TM gap above band 4 of a rectangular photonic crystal of round rods, with plane group pg

Light in the plane of an infinite crystal obeys −∇²E = (2πν)² εE, for the field perpendicular to the plane, where ν is 1 over the vacuum wavelength. The cell is spanned by perpendicular vectors of lengths 1 and 0.8. With centres in fractional coordinates, ε = 12 in discs of radius 0.04 centred at (0.2, 0.3) and (0.8, 0.8); ε = 12 in discs of radius 0.05 centred at (0.35, 3/4) and (0.65, 1/4); and ε = 1 elsewhere. Bound max ν₄(k) and min ν₅(k) over the Brillouin zone.

Bounds, including that on |k|, are rounded outwards (lower ones down, upper ones up). So are the percentages that bound gap/midgap, which come from the printed bounds on ν.

Wave vectors are listed in the reciprocal basis, so exp(2πi G·r) is periodic for integers G = (h, j), and |G|² = h² + 1.5625j². The discs fill f = 2×π×0.04²/0.8 ≈ 0.01257 and 2×π×0.05²/0.8 ≈ 0.01963 of the cell. So ε has mean 1.354 and Fourier coefficients 11 × Σ f F S, where F = 2J₁(x)/x at x = 2π|G| × radius, and S is the mean of exp(−2πi G·r) over the centres. These are the first few, with each entry calculated from unrounded values:

G | G² | x | F | S | coefficient
(1, 0) | 1 | 0.25, 0.31 | 0.992, 0.988 | 0.309, −0.588 | −0.083
(0, 1) | 1.5625 | 0.31, 0.39 | 0.988, 0.981 | 0, 0 | 0
(1, 1) | 2.5625 | 0.40, 0.50 | 0.980, 0.969 | −0.905 + 0.294i, 0.809 | 0.047 + 0.040i
(2, 0) | 4 | 0.50, 0.63 | 0.969, 0.951 | −0.809, −0.309 | −0.172
(2, 1) | 5.5625 | 0.59, 0.74 | 0.957, 0.933 | −0.559 + 0.182i, −0.951 | −0.266 + 0.024i
(0, 2) | 6.25 | 0.63, 0.79 | 0.951, 0.925 | −0.809 + 0.588i, −1 | −0.306 + 0.077i
(1, 2) | 7.25 | 0.68, 0.85 | 0.944, 0.913 | −0.25 + 0.182i, 0.588 | 0.083 + 0.024i

Write [g] for a function's matrix in the kept plane waves. Ritz's method, with [ε], gives upper bounds. By Cauchy–Schwarz, multiplication by a positive g is at least the operator that is [1/g]⁻¹ on those waves and 0 on the rest. Apply that to g = c − ε, with a constant c > 12. The omitted waves then decouple and see ε = c. So replacing [ε] by c − [1/g]⁻¹ gives lower bounds, so long as each omitted wave has |k + G|² ≥ cν².

Symmetry and time reversal leave 1/4 of the zone, a quadrilateral with corners Γ = (0, 0), X = (1/2, 0), Y = (0, 1/2) and S = (1/2, 1/2). There |k| ≤ 0.801, so c = (least omitted |G| − 0.801)²/1.31², rounded down, serves up to ν = 1.31. Where a coarse search puts the edges:

waves | next G² | c | ν₄ at X | ν₅ at (0, 3/8) | time
15 | 6.25 | 1.68 | ≤ 1.010, no lower bound | ≤ 1.138, no lower bound | 3 ms
47 | 18.0625 | 6.93 | ≤ 0.963, no lower bound | ≤ 1.130, no lower bound | 7 ms
133 | 55.0625 | 25.5 | [0.874, 0.933] | [1.110, 1.125] | 61 ms
353 | 140.5625 | 71.2 | [0.9161, 0.9237] | [1.1201, 1.1221] | 0.7 s

With 353 waves, the symmetry points and corners have:

k | vacuum ν² | ν₄ | ν₅
Γ | 0, 1 (×2), 25/16 (×2) | [0.863, 0.870] | [1.134, 1.139]
X | 1/4 (×2), 29/16 (×4) | [0.916, 0.924] | [1.213, 1.220]
Y | 0.39 (×2), 1.39 (×4) | [0.825, 0.832] | [1.146, 1.149]
S | 0.64 (×4), 2.64 (×4) | [0.685, 0.689] | [1.211, 1.216]

The quadratic form is convex in k. So on a triangle, the top Ritz value in the centre's four lowest states is greatest at a corner, and bounds ν₄ from above. Five triangles give ν₄ ≤ 0.9657:

corners | its ν there
Γ, Y, (1/4, 1/4) | 0.9562, 0.8947, 0.8970
Γ, X, (1/4, 1/4) | 0.9020, 0.9629, 0.8940
(1/4, 1/4), Y, S | 0.8902, 0.9037, 0.7307
(1/4, 1/4), X, (1/2, 1/4) | 0.8793, 0.9657, 0.8628
(1/4, 1/4), (1/2, 1/4), S | 0.9012, 0.8575, 0.7133

For ν₅, take the lower-bound form, replace it by its tangent in k at the centre, and add a large penalty, of rank four, on its own four lowest states there. The least eigenvalue is then at most ν₅², and concave in k, so it's least at a corner. Five triangles give ν₅ ≥ 1.0685:

corners | its ν there
Γ, (0, 1/4), (1/4, 1/4) | 1.1107, 1.1058, 1.1162
Γ, X, (1/4, 1/4) | 1.0685, 1.1818, 1.1344
(0, 1/4), Y, (1/4, 1/4) | 1.1005, 1.0985, 1.1247
(1/4, 1/4), Y, S | 1.1321, 1.0695, 1.1672
(1/4, 1/4), X, S | 1.1392, 1.1696, 1.1465

Now bisect the worst cell repeatedly, each half keeping its parent's bound if that is better.

triangles | max ν₄ ≤ | min ν₅ ≥ | gap/midgap ≥ | time
2 + 2 | 1.0017 | 1.0025 | 0.079% | 0.7 s
5 + 5 | 0.9657 | 1.0685 | 10.1% | 1.9 s
20 + 20 | 0.9247 | 1.1132 | 18.4% | 7.3 s
80 + 80 | 0.9237 | 1.1163 | 18.8% | 28 s

So 0.9237 < ν < 1.1163 has no TM mode. Conversely ν₄ ≥ 0.9161 at X and ν₅ ≤ 1.1187 at (0, 5/16), which encloses both edges and limits the ratio to 20.0%. Before rounding, the cutoff's uncertainty in those two levels makes up nearly all of the enclosures' combined width. Those two Ritz states hold 70% and 13% of their electric energy where ε = 12.

TE modes fill this gap: band 4 runs from below 0.784 at S to above 1.269 at X.

With 147 waves and other sizes:

radius | max ν₄ | min ν₅
0.025, 0.035 | [1.002, 1.135] | [1.137, 1.164]
0.035, 0.045 | [0.892, 0.995] | [1.107, 1.146]
0.045, 0.055 | [0.808, 0.876] | [1.075, 1.117]
0.055, 0.065 | [0.737, 0.784] | [1.039, 1.073]

Raising ε anywhere lowers every frequency, so 0.995 < ν < 1.075 stays free of TM modes even if each radius errs independently by up to 0.005.